Stability against breakup of charges (+1, −2, −1, +2, −1) of masses (5, 5, 2, 1, 1)

Five point charges move in continuous three-dimensional space, with H = Σ pᵢ²/2mᵢ + Σᵢ<ⱼ qᵢqⱼ/rᵢⱼ and ħ = 1. Particles 1 to 5 have charges +1, −2, −1, +2, −1 and masses 5, 5, 2, 1, 1. E is the bottom of the spectrum, at zero total momentum. Labels such as 12 name groups of particles. Is there a bound state, and by how much?

All bounds are rounded outwards (lower ones down, upper ones up). Percentages come from the printed numbers and, except the first trial function's, are rounded down.

By the HVZ theorem the continuum starts at the lowest breakup into two fragments. A trial energy proves binding only against lower bounds on those. A fragment with no attraction counts as 0, and a pair with attraction −g/r and ν = 1/mᵢ + 1/mⱼ has −g²/(2ν). Triples are bounded below by a verified local energy (Barta) or by their pairs, and quadruples by a splitting into triples. Upper bounds come from Gaussians or from their own breakups. Rounded outwards:
12: g = 2, ν = 0.4, energy −5
13: g = 1, ν = 0.7, energy [−0.7143, −0.7142]
15: g = 1, ν = 1.2, energy [−0.4167, −0.4166]
24: g = 4, ν = 1.2, energy [−6.6667, −6.6666]
34: g = 2, ν = 1.5, energy [−1.3334, −1.3333]
45: g = 2, ν = 2, energy −1
123: [−5.0080, −5.0000], not shown to be below its pair 12
124: [−7.4840, −7.4618], at least 11% below its pair 24
125: [−5.0065, −5.0000], not shown to be below its pair 12
134: [−1.3359, −1.3333], not shown to be below its pair 34
135: [−0.7157, −0.7142], not shown to be below its pair 13
145: [−1.0023, −1.0000], not shown to be below its pair 45
234: [−6.6782, −6.6666], not shown to be below its pair 24
245: [−6.6784, −6.6666], not shown to be below its pair 24
345: [−1.7633, −1.7564], at least 31% below its pair 34
1234: [−8.5346, −8.1274]
1235: [−5.0075, −5.0000]
1245: [−8.1005, −7.8715]
1345: [−2.0057, −1.8246]
2345: [−6.6780, −6.6666]

The breakups are:
fragments | their charges | energy
1234 + 5 | 0, −1 | [−8.5346, −8.1274]
1245 + 3 | 0, −1 | [−8.1005, −7.8715]
124 + 35 | +1, −2 | [−7.4840, −7.4618]
245 + 13 | −1, 0 | [−7.3927, −7.3808]
135 + 24 | −1, 0 | [−7.3824, −7.3808]
234 + 15 | −1, 0 | [−7.0949, −7.0832]
345 + 12 | 0, −1 | [−6.7633, −6.7564]
2345 + 1 | −2, +1 | [−6.6780, −6.6666]
125 + 34 | −2, +1 | [−6.3399, −6.3333]
123 + 45 | −2, +1 | [−6.0080, −6.0000]
1235 + 4 | −3, +2 | [−5.0075, −5.0000]
1345 + 2 | +1, −2 | [−2.0057, −1.8246]
134 + 25 | +2, −3 | [−1.3359, −1.3333]
145 + 23 | +2, −3 | [−1.0023, −1.0000]
235 + 14 | −4, +3 | 0
The lowest is 1234 + 5.

A first trial function is exp(−Σ aᵢⱼrᵢⱼ²), with a₁₂ = 6.2, a₁₃ = 0.20, a₁₅ = 0.0013, a₂₄ = 1.2, a₃₄ = 0.15, a₄₅ = 0.0019 and the rest zero. Its kinetic energy is (3/2)Σaν ≈ (3/2)(6.2 × 0.4 + 0.20 × 0.7 + 0.0013 × 1.2 + 1.2 × 1.2 + 0.15 × 1.5 + 0.0019 × 2) ≈ 6.44. Each ⟨1/r⟩ is √(8/(πΩ)), where Ω is the pair's resistance in a network of conductances aᵢⱼ: Ω₁₂ = 0.1592, Ω₁₃ = 3.025, Ω₁₄ = 0.9158, Ω₁₅ = 312.8, Ω₂₃ = 3.057, Ω₂₄ = 0.7780, Ω₂₅ = 312.8, Ω₃₄ = 3.156, Ω₃₅ = 315.4, Ω₄₅ = 312.7. The potential energy is −2 × 3.999 − 0.9175 + 2 × 1.668 − 0.09023 + 2 × 0.9127 − 4 × 1.809 + 2 × 0.09023 − 2 × 0.8983 + 0.08985 − 2 × 0.09024 ≈ −12.79. The total, about −6.35, is 26% short of −8.5346.

Sums of such Gaussians, with every aᵢⱼ locally optimized as a random search adds terms, under a growing cap on their widths, give in ball arithmetic the upper bounds U. Margins are relative, and rounded down.
Gaussians | U | margin below −8.5346 | below −8.1274 (no proof) | seconds
1 | −6.36 | −25.5% | −21.8% | 0.1
4 | −7.71 | −9.67% | −5.14% | 0.5
12 | −8.02 | −6.03% | −1.33% | 1.6
35 | −8.1148 | −4.92% | −0.156% | 3.3
100 | −8.1277 | −4.77% | 0.00369% | 7.9
300 | −8.1288 | −4.76% | 0.0172% | 28

The best U is 0.0014 below the fragments' own upper bound, but two upper bounds prove nothing. Binding stays unproved until 1234 + 5 can be shown to lie above −8.1288. A separate splitting of H into triples gives E ≥ −8.992, so the binding energy is at most 0.865.

In the last trial state (⟨1/r⟩ is rounded so as to raise the energy, and ⟨r⟩ is uncertified):
pairs | qᵢqⱼ | ⟨1/r⟩ | ⟨r⟩ | ⟨r⟩ of the pair alone
12 | −2 | 4.1172 | 0.399 | 0.300
13 | −1 | 1.1108 | 1.24 | 1.05
14 | +2 | 1.7445 | 0.767 | –
15 | −1 | 0.0067356 | 189 | 1.80
23 | +2 | 1.0396 | 1.25 | –
24 | −4 | 2.5459 | 0.622 | 0.450
25 | +2 | 0.0067357 | 189 | –
34 | −2 | 1.1482 | 1.26 | 1.13
35 | +1 | 0.0067356 | 189 | –
45 | −2 | 0.0067356 | 189 | 1.50